An entropy bound for a polygonal well

A particle in the plane has H = −∇² + N (ħ²/2m = 1), where N = max[−3x, 2x − 3y, 4x, 3y − x, 3y − 3x]. Enclose its lowest energy E₀.

Bounds are rounded outwards (lower ones down, upper ones up). Percentage gaps come from the rounded numbers as printed.

Cut the polygon N ≤ 1 into triangles from the origin. The polygon's sides are
  −3x = 1 from (−1/3, 0) to (−1/3, −5/9): area 5/54, |∇N|² = 9
  2x − 3y = 1 from (−1/3, −5/9) to (1/4, −1/6): area 7/72, |∇N|² = 13
  4x = 1 from (1/4, −1/6) to (1/4, 5/12): area 7/96, |∇N|² = 16
  3y − x = 1 from (1/4, 5/12) to (0, 1/3): area 1/24, |∇N|² = 10
  3y − 3x = 1 from (0, 1/3) to (−1/3, 0): area 1/18, |∇N|² = 18
So its area is A = 5/54 + 7/72 + 7/96 + 1/24 + 1/18 = 311/864, and |∇N|² has the mean μ = (5/6 + 91/72 + 7/6 + 5/12 + 1)/(311/864) = 4044/311.

The logarithmic Sobolev inequality and Gibbs's principle give βE₀ ≥ 2 + ln(πβ/Z) for every β > 0, where Z = ∫exp(−βN) = 2A/β². The best β makes the right side 3. The logarithmic Sobolev bound is E₀ ≥ 3(π/(2eA))^(1/3) = 3(432π/(311e))^(1/3) > 3.51.

The state exp(−aN²/2) has the energy μa + √(π/(4a)). The best width of the trial state gives E₀ ≤ 3(πμ/16)^(1/3) = 3(1011π/1244)^(1/3) < 4.11.

So 3.51 ≤ E₀ ≤ 4.11, a gap of 15% of the upper bound. A grid gives about 3.70 (uncertified).